Sums of squares for a spin-½ chain with YY, X and Z terms

Each site n ∈ ℤ has a spin ½, with Pauli matrices Xₙ, Yₙ, Zₙ, and

H = Σₙ [YₙYₙ₊₁ + 2 Xₙ + 0.5 Zₙ].

Bound the ground-state energy per site, e, by writing H as a constant plus squares.

Bounds are rounded outwards (lower ones down, upper ones up), but values after ≈ are rounded to the nearest. Gaps come from the printed numbers, unless stated otherwise.

Term by term, e ≥ −3.5. Anticommuting terms do better: (Y₁Y₂ + 2X₁ + 0.5Z₁)² = 5.25, so e ≥ −√5.25 ≥ −2.292.

A square A†A has a nonnegative mean, and a Pauli string's lies in [−1, 1]. Write ≃ for equality once summed over translates.
A = 6 + 6X₃ + Z₃ + 2Y₃Y₄ − 2iY₁Z₃ has A†A = 81 + 72X₃ + 12Z₃ + 24Y₃Y₄ − 24Y₁Y₃ + 8Y₁X₃Y₄ ≃ 81 + 72X₁ + 12Z₁ + 24Y₁Y₂ − 24Y₁Y₃ + 8Y₁X₃Y₄.
B = 12 + 11X₄ + 3Z₄ + 3Y₃Y₄ + 3Y₄Y₅ + iY₁Z₃ has B†B = 293 + 264X₄ + 72Z₄ + 72Y₃Y₄ + 72Y₄Y₅ + 18Y₃Y₅ − 6Y₁X₃Y₄ ≃ 293 + 264X₁ + 72Z₁ + 144Y₁Y₂ + 18Y₁Y₃ − 6Y₁X₃Y₄.
The summand of H is then ≃ (1/216) A†A + (1/162) B†B − 1415/648 + (1/27) X₁, so e ≥ −1415/648 − 1/27 = −1439/648 ≈ −2.2207.

Matrix-product states of bond dimension χ give e ≤ −2.184688 (χ = 2) and −2.184719 (χ = 4 to 32). From its unrounded means, the best has ⟨A†A⟩ = 4.63 and ⟨B†B⟩ = 1.82. With their weights these contribute 0.0214 + 0.0112 = 0.0326 to its excess of about 0.0360 over −1439/648, and the leftover strings the rest. The best product state found has −2.061553, which puts the correlation energy at about 0.123166. Gaps to −2.184719 below are fractions of that.

A semidefinite program finds the best squares built from all strings, of limited length, in a window of sites, with leftover terms of H bounded by their size:

most factors | most sites spanned | window | strings | e ≥ | gap | time
1 | 1 | 4 | 13 | −2.198 | 11% | 0.01 s
1 | 1 | 12 | 37 | −2.1888 | 3.3% | 0.02 s
2 | 2 | 4 | 40 | −2.1928 | 6.6% | 0.02 s
2 | 2 | 10 | 112 | −2.18483 | 0.090% | 0.3 s
2 | 3 | 6 | 100 | −2.18571 | 0.80% | 0.2 s
3 | 3 | 4 | 112 | −2.1928 | 6.6% | 0.1 s
3 | 3 | 6 | 208 | −2.18571 | 0.80% | 2 s
2 | 3 | 10 | 184 | −2.184748 | 0.024% | 2 s

So −2.184748 ≤ e ≤ −2.184719. The lower bound comes from the row (2, 3, 10), by a separate certificate that is not printed. The row (2, 2, 10) falls from −2.18483 to −2.1861 when the squares may not use Zₙ anywhere, −2.1859 without Yₙ, −2.18488 without YₙXₙ₊₁, −2.18488 without XₙYₙ₊₁ and −2.18485 without Xₙ. Dropping YₙYₙ₊₁, YₙZₙ₊₁ or ZₙYₙ₊₁ alone widens its unrounded gap by under 9%. Other strings, which it uses no more than these, were not tested.

uncertified mean | best row's optimum | trial state
YₙYₙ₊₁ | −0.251 | −0.250
Xₙ | −0.910 | −0.910
Zₙ | −0.228 | −0.228
YₙYₙ₊₂ | 0.093 | 0.092
YₙXₙ₊₂Yₙ₊₃ | 0.016 | 0.015